Pairing of 21 active electrons in shells of a cubic grain: quasi-spin bounds

Above nine frozen levels, the model keeps five levels at ε = 0, 1, 3, 5, 6 (in model units), with room for 6, 3, 3, 6, 4 time-reversed pairs. Of the 21 electrons, one in level 1 stays unpaired (seniority 1), and its fixed energy 0 is left out. With p_j pairs in level j, and S₊ = Σ S_j₊ creating a pair in any state,
H = 2 p₂ + 6 p₃ + 10 p₄ + 12 p₅ − G S₊S₋, G = 0.8.
Bound the lowest energy E in this sector.

Bounds are rounded outwards (lower ones down, upper ones up), and the terms that go into them to the safe side. Gaps come from the printed numbers, unless stated otherwise.

Blocking leaves Ω = 5, 3, 3, 6, 4 places for 10 pairs. The levels are quasi-spins 5/2, 3/2, 3/2, 3, 2, with S_j₊S_j₋ = p_j(Ω_j − p_j + 1). The Fermi sea p = (5, 3, 2, 0, 0) gives E ≤ 18 − 0.8·(5·1 + 3·1 + 2·2) = 8.4. The total quasi-spin is ≤ 21/2, so its Casimir gives S₊S₋ ≤ 10·12 = 120 and E ≥ 18 − 0.8·120 = −78. The state φ that attains 120 fills each level to 10/21, and has energy (10/21)·132 − 96 ≤ −33.1.

Schur complement. The state φ draws 10 of 21 places without replacement, so its energy variance is (10·11/20)·[1296/21 − (132/21)²] ≤ 122.13. Orthogonal to φ the quasi-spin is ≤ 19/2, so S₊S₋ ≤ 9·11 and H ≥ 18 − 0.8·99 = −61.2. With φ's energy rounded down, the lower root of (−33.15 − E)(−61.2 − E) = 122.13 gives E ≥ −65.1.

Pair vibrations (RPA). Close the lowest two levels, with eight pairs and energy 6. Let b = S_j₋/√Ω_j above and S_j₊/√Ω_j below. Then b†b is at most the number of excitations and [b, b†] ≤ 1, so Bogoliubov's sum of squares for true bosons, if stable, still bounds H from below. Give the bosons the coupling 0.17, and bound the other 0.63 of G by the Casimir. The modes solve
5/z + 3/(z − 2) + 3/(6 − z) + 6/(10 − z) + 4/(12 − z) = 1/0.17.
At z = 4.43 the left side is at most 1.129 + 1.235 + 1.911 + 1.078 + 0.529 < 1/0.17, so this chemical potential is stable, and the roots below that are ≤ 0.75 and 3.66. Their shifts from the closed levels give the zero-point energy, and the two extra pairs count at the chemical potential, so E ≥ 6 + 2·4.43 − (0.75 − 0) − (3.66 − 2) − 0.63·120 ≥ −63.2.

Barta. No off-diagonal element of H is positive, so E is at least the least local energy Hψ/ψ of any ψ > 0. With the amplitude Π x_j^p_j on each placement of the 10 pairs, Hψ/ψ = Σ 2ε_j p_j − G[10 + (Σ p_j/x_j)(Σ (Ω_j − p_j) x_j)]. For x = 1, 0.959, 0.715, 0.565, 0.539, the five lowest of the 377 fillings p and the highest are
(5, 3, 2, 0, 0): 18 − 0.8·(10 + 10.926·6.261) ≥ −44.73
(5, 2, 3, 0, 0): 22 − 0.8·(10 + 11.2814·6.505) ≥ −44.71
(0, 0, 0, 6, 4): 108 − 0.8·(10 + 18.041·10.022) ≥ −44.65
(0, 0, 3, 6, 1): 90 − 0.8·(10 + 16.671·9.494) ≥ −44.62
(0, 0, 1, 6, 3): 102 − 0.8·(10 + 17.584·9.846) ≥ −44.51
(0, 3, 3, 0, 4): 72 − 0.8·(10 + 14.74522·8.39) ≥ −34.97
So E ≥ −44.73.

Two-level pieces. Write H as a sum of four pieces, each with one step of the spectrum and a share of G, so that E is at least the sum of their minima. With q pairs above level k, a piece is tridiagonal in q, for two quasi-spins that Perron–Frobenius makes maximal.
k | piece | quasi-spins | q | lowest ≥
1 | 2 q − 0.12 S₊S₋ | 5/2, 8 | 5 to 10 | −0.70
2 | 4 q − 0.288 S₊S₋ | 4, 13/2 | 2 to 10 | −13.24
3 | 4 q − 0.296 S₊S₋ | 11/2, 5 | 0 to 10 | −20.01
4 | 2 q − 0.096 S₊S₋ | 17/2, 2 | 0 to 4 | −9.18
Piece 1 has diagonal (2.2, 3.12, 4.52, 6.4, 8.76, 11.6) and off-diagonal −0.12·(√330, √560, √648, 24, √350). Shifted by 0.70, its pivots are 2.90, 2.18, 1.52, 0.974, 0.946, 7.0 > 0.
Piece 4 has diagonal (−7.68, −6.16, −4.256, −1.968, 0.704) and off-diagonal −0.096·(√320, √486, √480, √308). Shifted by 9.18, its pivots are 1.50, 1.05, 0.674, 0.650, 5.5 > 0.
Summing all four, E ≥ −43.13.

The projected BCS state (S₁₊ + 0.89 S₂₊ + 0.69 S₃₊ + 0.54 S₄₊ + 0.48 S₅₊)¹⁰|blocked⟩/10! has a squared norm of about 392, the t¹⁰ coefficient of (1 + t)⁵ (1 + 0.7921 t)³ (1 + 0.4761 t)³ (1 + 0.2916 t)⁶ (1 + 0.2304 t)⁴. It has ⟨p⟩ ≈ 3.35, 1.84, 1.45, 2.14, 1.21 and, from unrounded values, Σ 2ε_j⟨p_j⟩ ≤ 48.3538 and ⟨S₊S₋⟩ ≥ 110.9016, so E ≤ 48.3538 − 0.8·110.9016 ≤ −40.367. Barta's least and greatest local energies Hψ/ψ for a converged ψ > 0 (377 components, 10 ms) give −40.376 ≤ E ≤ −40.375, with ⟨p⟩ ≈ 3.35, 1.84, 1.45, 2.15, 1.22. That upper bound is a gain of 48.775 on the sea, of which this projected state misses 0.016%.

The column G = 0.8 gives the gap from each lower bound above to −40.375, as a share of that gain. The other two use their own gains, and retuned, unrounded bounds.
method | G = 0.2 | G = 0.8 | G = 3.2 | time
Casimir | 1093% | 77% | 14% | <1 ms
Schur | 1016% | 51% | 0.90% | <1 ms
bosons | 271% | 47% | 9.3% | 0.1 s
Barta | 207% | 8.9% | 0.41% | 20 ms
two-level pieces | 157% | 5.6% | 0.24% | 30 ms